Casimir inequalities for a spin-(1, ½, 3/2) Heisenberg strip with three sites, two triangles and one square per cell

Each cell n ∈ ℤ has spins aₙ, bₙ and cₙ of lengths 1, ½ and 3/2 (ħ = 1), and

H = Σₙ [aₙ·bₙ + aₙ·cₙ + cₙ·aₙ₊₂ + aₙ·bₙ₊₁ + bₙ·aₙ₊₁ + bₙ·bₙ₊₁].

Bound the ground-state energy per cell, e, in exact rationals by adding angular momenta.

Bounds are rounded outwards (lower ones down, upper ones up), but a fraction's decimal after ≈ is rounded to the nearest. The gap and percentages come from the printed bounds, and the one after “at most” is rounded up.

Averaged over n, let x = ⟨aₙ·bₙ⟩, y = ⟨aₙ·cₙ + cₙ·aₙ₊₂⟩/2, z = ⟨aₙ·bₙ₊₁ + bₙ·aₙ₊₁⟩/2 and u = ⟨bₙ·bₙ₊₁⟩, so that e = x + 2y + 2z + u. A block here is two groups of spins, with one coupling inside each and one between them. The pairs in a group of total length A add up to [A(A + 1) − Σs(s + 1)]/2, and groups of lengths A ≥ B have a scalar product in [−B(A + 1), AB]. A block's lowest level, averaged over its images under the lattice's symmetries, is a linear inequality on the means, and a linear program combines these.

Single bonds give x ≥ −1, y ≥ −5/2, z ≥ −1 and u ≥ −3/4, so e ≥ −1 − 5 − 2 − 3/4 = −35/4 = −8.75.

Blocks of three spins:
- b₁·(a₁ + a₂) ≥ −½×(2 + 1), so x + z ≥ −3/2 (the last optimum had −2).
- With b₁ + b₂ of length 0 or 1, a₂·(b₁ + b₂) + 2 b₁·b₂ is at least 0 − 3/2 = −3/2 or −2 + 1/2 = −3/2, so x + z + 2u ≥ −3/2 (was −7/2).
- a₃·(c₁ + c₃) ≥ −1×(3 + 1), so y ≥ −2 (was −5/2).
- b₂·(a₁ + a₃) ≥ −½×(2 + 1), so z ≥ −3/4 (was −1).
Then e = (1/2)(x + z) + (1/2)(x + z + 2u) + 2y + z ≥ −3/4 − 3/4 − 4 − 3/4 = −25/4 = −6.25. An optimal point is x = −3/4, y = −2, z = −3/4, u = 0.

Blocks of four spins:
- a₃·(c₁ + b₃ + c₃) ≥ −1×(7/2 + 1), so x + 2y ≥ −9/2 (was −19/4).
- b₂·(a₁ + a₂ + a₃) ≥ −½×(3 + 1), so x + 2z ≥ −2 (was −9/4).
- With b₁ + b₂ of length 0 or 1, (a₁ + a₂)·(b₁ + b₂) + 3 b₁·b₂ is at least 0 − 9/4 = −9/4 or −3 + 3/4 = −9/4, so 2x + 2z + 3u ≥ −9/4 (was −3).
- a₃·(c₁ + b₂ + c₃) ≥ −1×(7/2 + 1), so 2y + z ≥ −9/2 (was −19/4).
Then e = (1/9)(x + 2y) + (2/9)(x + 2z) + (1/3)(2x + 2z + 3u) + (8/9)(2y + z) ≥ −1/2 − 4/9 − 3/4 − 4 = −205/36 ≈ −5.6944. An optimal point is x = −2/3, y = −23/12, z = −2/3, u = 5/36.

Blocks of five spins:
- a₃·(c₁ + b₂ + c₃ + b₄) ≥ −1×(4 + 1), so y + z ≥ −5/2 (was −31/12).
Then e = (1/3)(x + 2y) + (1/3)(2x + 2z + 3u) + (4/3)(y + z) ≥ −3/2 − 3/4 − 10/3 = −67/12 ≈ −5.5833. An optimal point is x = −1/2, y = −2, z = −1/2, u = −1/12. Such blocks of six gain nothing in x, y, z and u alone.

Bring in the uncoupled p = ⟨bₙ·cₙ + cₙ·bₙ₊₂⟩/2, q = ⟨cₙ·bₙ₊₁⟩, r = ⟨bₙ·cₙ₊₁ + cₙ·bₙ₊₃⟩/2 and t = ⟨cₙ·cₙ₊₂⟩, which must cancel in the end:
- a₃·(c₁ + b₂ + b₃ + c₃ + b₄) ≥ −1×(9/2 + 1), so x + 2y + 2z ≥ −11/2.
- With c₁ + b₂ + b₃ + c₃ of length 0, 1, 2, 3 or 4, 4 a₃·(c₁ + b₂ + b₃ + c₃) + c₁·b₂ + c₁·b₃ + c₁·c₃ + b₂·b₃ + b₂·c₃ + b₃·c₃ is at least −9/2, −23/2, −27/2, −29/2 or −29/2, so 4x + 8y + 4z + u + 2p + q + r + t ≥ −29/2.
- With b₁ + b₂ of length 0 or 1, −2 c₁·(b₁ + b₂) + 3 b₁·b₂ is at least 0 − 9/4 = −9/4 or −3 + 3/4 = −9/4, so 3u − 2p − 2q ≥ −9/4.
- With b₁ + b₂ of length 0 or 1, −2 c₂·(b₁ + b₂) + 3 b₁·b₂ is at least 0 − 9/4 = −9/4 or −3 + 3/4 = −9/4, so 3u − 2p − 2r ≥ −9/4.
- c₁·c₃ ≤ 3/2×3/2, so t ≤ 9/4.
Then e = (1/5)(x + 2y + 2z) + (1/10)(4x + 8y + 4z + u + 2p + q + r + t) + (1/5)(2x + 2z + 3u) + (4/5)(y + z) + (1/20)(3u − 2p − 2q) + (1/20)(3u − 2p − 2r) − (1/10)t ≥ −11/10 − 29/20 − 9/20 − 2 − 9/80 − 9/80 − 9/40 = −109/20 = −5.45. An optimal point is x = −1/2, y = −9/5, z = −7/10, u = 1/20, p = 3/4, q = 9/20, r = 9/20, t = 9/4.

All two-group blocks of up to six among nine consecutive spins (ordered a₁, b₁, c₁, a₂, …), with 18 unknowns, give e ≥ −21/4 = −5.25 from 5 inequalities, a separate certificate that is not printed. The uncoupled p, q, r and t were picked with hindsight, by trying subsets of the means in this program's certificate.

From above, take products of blocks in which two groups at full length are coupled to their least total spin. The projection theorem gives the moments, and a bond between blocks has their product. Periods of 1, 2 and 3 cells were searched.
- Single spins, repeated every cell: point a₁ up and b₁, c₁ down. Then x = −1/2, y = −3/2, z = −1/2 and u = 1/4, so e ≤ −17/4 = −4.25.
- Pairs: nothing lower was found.
- Up to four spins, repeated every three cells: couple c₁ + b₃ + c₃ (spin 7/2) with a₃ to total spin 5/2, pointing down, so that, for example, ⟨a₃·b₃⟩ = −9/14, ⟨c₁·a₃⟩ = −27/14, ⟨bᶻ₃⟩ = −45/98, ⟨cᶻ₁⟩ = −135/98 and ⟨aᶻ₃⟩ = 5/7; point a₁, a₂ up and b₁, b₂, c₂ down. Then x = (−2×1/2 − 9/14)/3 = −23/42, y = (−2×135/98 − 2×3/2 − 2×27/14)/6 = −157/98, z = (−2×1/2 − 2×5/14 − 2×45/98)/6 = −43/98 and u = (1/4 + 2×45/196)/3 = 139/588, so e ≤ −123/28 ≈ −4.3929.

Numerically, locally translation-invariant density matrices on 8 spins certify e ≥ −5.500 (2 s for the best cluster tried), and a matrix-product state of bond dimension 32 certifies e ≤ −5.113 (2 s). The gap between the rational bounds −21/4 (from all two-group blocks) and −123/28 is 0.857, about 17% of |e| ≈ 5.113. By the numerical bounds, the rational lower bound's own error is at most 16% of that gap.

The matrix-product state has x = −0.543, y = −1.814, z = −0.587, u = 0.232, p = 0.670, q = 0.734, r = 0.683 and t = 2.092 (uncertified). Its excess over −109/20, which includes its own error, is the sum of each inequality's slack times its multiplier:

inequality | slack | multiplier | product
x + 2y + 2z ≥ −11/2 | 0.155 | 1/5 | 0.031
4x + 8y + 4z + u + 2p + q + r + t ≥ −29/2 | 0.549 | 1/10 | 0.055
2x + 2z + 3u ≥ −9/4 | 0.686 | 1/5 | 0.137
y + z ≥ −5/2 | 0.099 | 4/5 | 0.079
3u − 2p − 2q ≥ −9/4 | 0.138 | 1/20 | 0.007
3u − 2p − 2r ≥ −9/4 | 0.240 | 1/20 | 0.012
t ≤ 9/4 | 0.158 | 1/10 | 0.016

These products, from the rounded means, add up to 0.337.

With coupling J on the u bonds, e = x + 2y + 2z + Ju. Keep to coupled pairs. Other blocks then matter too:
- b₂·(b₁ + b₃) ≥ −½×(1 + 1), so u ≥ −1/2.

J | optimal x, y, z, u | e ≥
0 to 3/2 | −1/2, −2, −1/2, −1/12 | −11/2 − (1/12)J
3/2 to 4 | 1/8, −2, −1/2, −1/2 | −39/8 − (1/2)J